Quantum Max Cut on a graph with 10 vertices and 19 edges

On 10 qubits, hᵢⱼ = (1 − SWAPᵢⱼ)/2 projects on a singlet. Bound the top eigenvalue λ of Σ hᵢⱼ over the 19 edges 1–2, 1–7, 1–10, 2–3, 2–6, 3–4, 3–7, 3–10, 4–5, 4–6, 5–6, 5–9, 5–10, 6–7, 6–9, 7–8, 8–9, 8–10, 9–10.

Bounds are rounded outwards (lower ones down, upper ones up). Percentages come from the printed bounds, and the share of λ that the matching achieves is rounded down.

Any state's score bounds λ from below. A maximum cut, {1,3,5,6,8} | {2,4,7,9,10}, misses 5–6, 9–10, and scores 17/2 as a product state. Singlets on the matching 1–10, 2–6, 3–4, 5–9, 7–8 leave 1/4 on the other edges, and score 5 + 14/4 = 8.5.

From above, a star of d edges has Σh ≤ (d+1)/2, so the positive parts of 2⟨h⟩ − 1 form a fractional matching. Its dual, yᵢ + yⱼ ≥ 1 with y = 1/2 on every vertex, gives λ ≤ (19 + 5)/2 = 12.

Squares of Hermitian operators are nonnegative, and expand by h² = h and {hᵢⱼ, hᵢₖ} = (hᵢⱼ + hᵢₖ − hⱼₖ)/2. Images are under (1 2)(3 7)(4 8)(5 9)(6 10).
  (2 − (h₁,₂ + h₁,₇ + h₁,₁₀))² = 4 − 2(h₁,₂ + h₁,₇ + h₁,₁₀) − 0.5(h₂,₇ + h₂,₁₀ + h₇,₁₀), weight 44, 2 images
  (7 − 4(h₃,₄ + h₄,₅) − 3h₄,₆)² = 49 − 26(h₃,₄ + h₄,₅) − 21h₄,₆ − 8h₃,₅ − 6(h₃,₆ + h₅,₆), weight 2, 2 images
  (4 − 2(h₄,₅ + h₅,₉ + h₅,₁₀) − h₅,₆)² = 16 − 7(h₄,₅ + h₅,₉ + h₅,₁₀) − 4h₅,₆ − (h₄,₆ + h₆,₉ + h₆,₁₀) − 2(h₄,₉ + h₄,₁₀ + h₉,₁₀), weight 11, 2 images
  (6 − 2(h₁,₇ + h₃,₇ + h₆,₇) − 3h₇,₈)² = 36 − 13(h₁,₇ + h₃,₇ + h₆,₇) − 18h₇,₈ − 2(h₁,₃ + h₁,₆ + h₃,₆) − 3(h₁,₈ + h₃,₈ + h₆,₈), weight 7, 2 images
  (8 − 3(h₁,₁₀ + h₃,₁₀ + h₅,₁₀ + h₈,₁₀) − 2h₉,₁₀)² = 64 − 22.5(h₁,₁₀ + h₃,₁₀ + h₅,₁₀ + h₈,₁₀) − 16h₉,₁₀ − 4.5(h₁,₃ + h₁,₅ + h₁,₈ + h₃,₅ + h₃,₈ + h₅,₈) − 3(h₁,₉ + h₃,₉ + h₅,₉ + h₈,₉), weight 4, 2 images
  (3 − 2(h₄,₅ + h₄,₆ + h₅,₆))² = 9 − 6(h₄,₅ + h₄,₆ + h₅,₆), weight 6, 2 images
The weighted sum is ≥ 0, with constant 2×44×4 + 2×2×49 + 2×11×16 + 2×7×36 + 2×4×64 + 2×6×9 = 2024. Dropping non-edges, each coefficient of −h should reach 178:
  1–2: 2×44×2 = 176, short by 2
  1–7, 2–3: 44×2 + 7×13 = 179
  1–10, 2–6: 44×2 + 4×22.5 = 178
  3–4, 7–8: 2×26 + 7×18 = 178
  3–7: 2×7×13 = 182
  3–10, 6–7: 7×13 + 4×22.5 = 181
  4–5, 8–9: 2×26 + 11×7 + 4×3 + 6×6 = 177, short by 1 each
  4–6, 8–10: 2×21 + 11×1 + 4×22.5 + 6×6 = 179
  5–6, 9–10: 2×6 + 11×4 + 11×2 + 4×16 + 6×6 = 178
  5–9: 2×11×7 + 2×4×3 = 178
  5–10, 6–9: 11×7 + 11×1 + 4×22.5 = 178
Since h ≤ 1, λ ≤ (2024 + 4)/178 < 11.3933.

Diagonalization certifies 10.75242 ≤ λ ≤ 10.75243. Measured from the lower end, the stars are 12% off and these squares 6.0%. At level k of a hierarchy, a semidefinite program finds the best sum of squares of degree-k polynomials in Paulis or swaps:
  Pauli level 1 (25 moments): λ ≤ 16.0001, 49% off
  swap level 1 (355 moments): λ ≤ 10.8409, 0.82% off
  Pauli level 2 (355 moments, 0.2 s): λ ≤ 10.7854, 0.31% off
  swap level 1 plus products of two edges (1729 moments, 5 s): λ ≤ 10.75243, <0.001% off

Uncertified ⟨h⟩ at swap level 1 (in brackets, the top eigenstate), for one edge of each symmetry class: 0.69 (0.69) on 1–2, 0.64 (0.63) on 1–7, 0.63 (0.62) on 1–10, 0.64 (0.62) on 3–4, 0.57 (0.58) on 3–7, 0.60 (0.60) on 3–10, 0.69 (0.68) on 4–5, 0.60 (0.60) on 4–6, 0.07 (0.05) on 5–6, 0.65 (0.65) on 5–9, 0.61 (0.61) on 5–10.

Total spin 5 scores 0. For each lower total spin S, the top eigenvalue, and its bound from swap level 1 with ⟨hS²⟩ = S(S+1)⟨h⟩ imposed:
  S = 4, irrep [9,1], dimension 10 − 1 = 9: x/2 ≈ 3.585, where x³ − 16x² + 82x − 134 = 0; bound 3.588
  S = 3, irrep [8,2], dimension 45 − 10 = 35: 6.603; bound 6.696
  S = 2, irrep [7,3], dimension 120 − 45 = 75: 8.674; bound 8.864
  S = 1, irrep [6,4], dimension 210 − 120 = 90: 10.043; bound 10.205
  S = 0, irrep [5,5], dimension 252 − 210 = 42: 10.752; bound 10.840
Only S = 0 has a bound reaching λ.

By the printed squares alone, the matching achieves 8.5/11.3933 ≥ 74.6% of λ.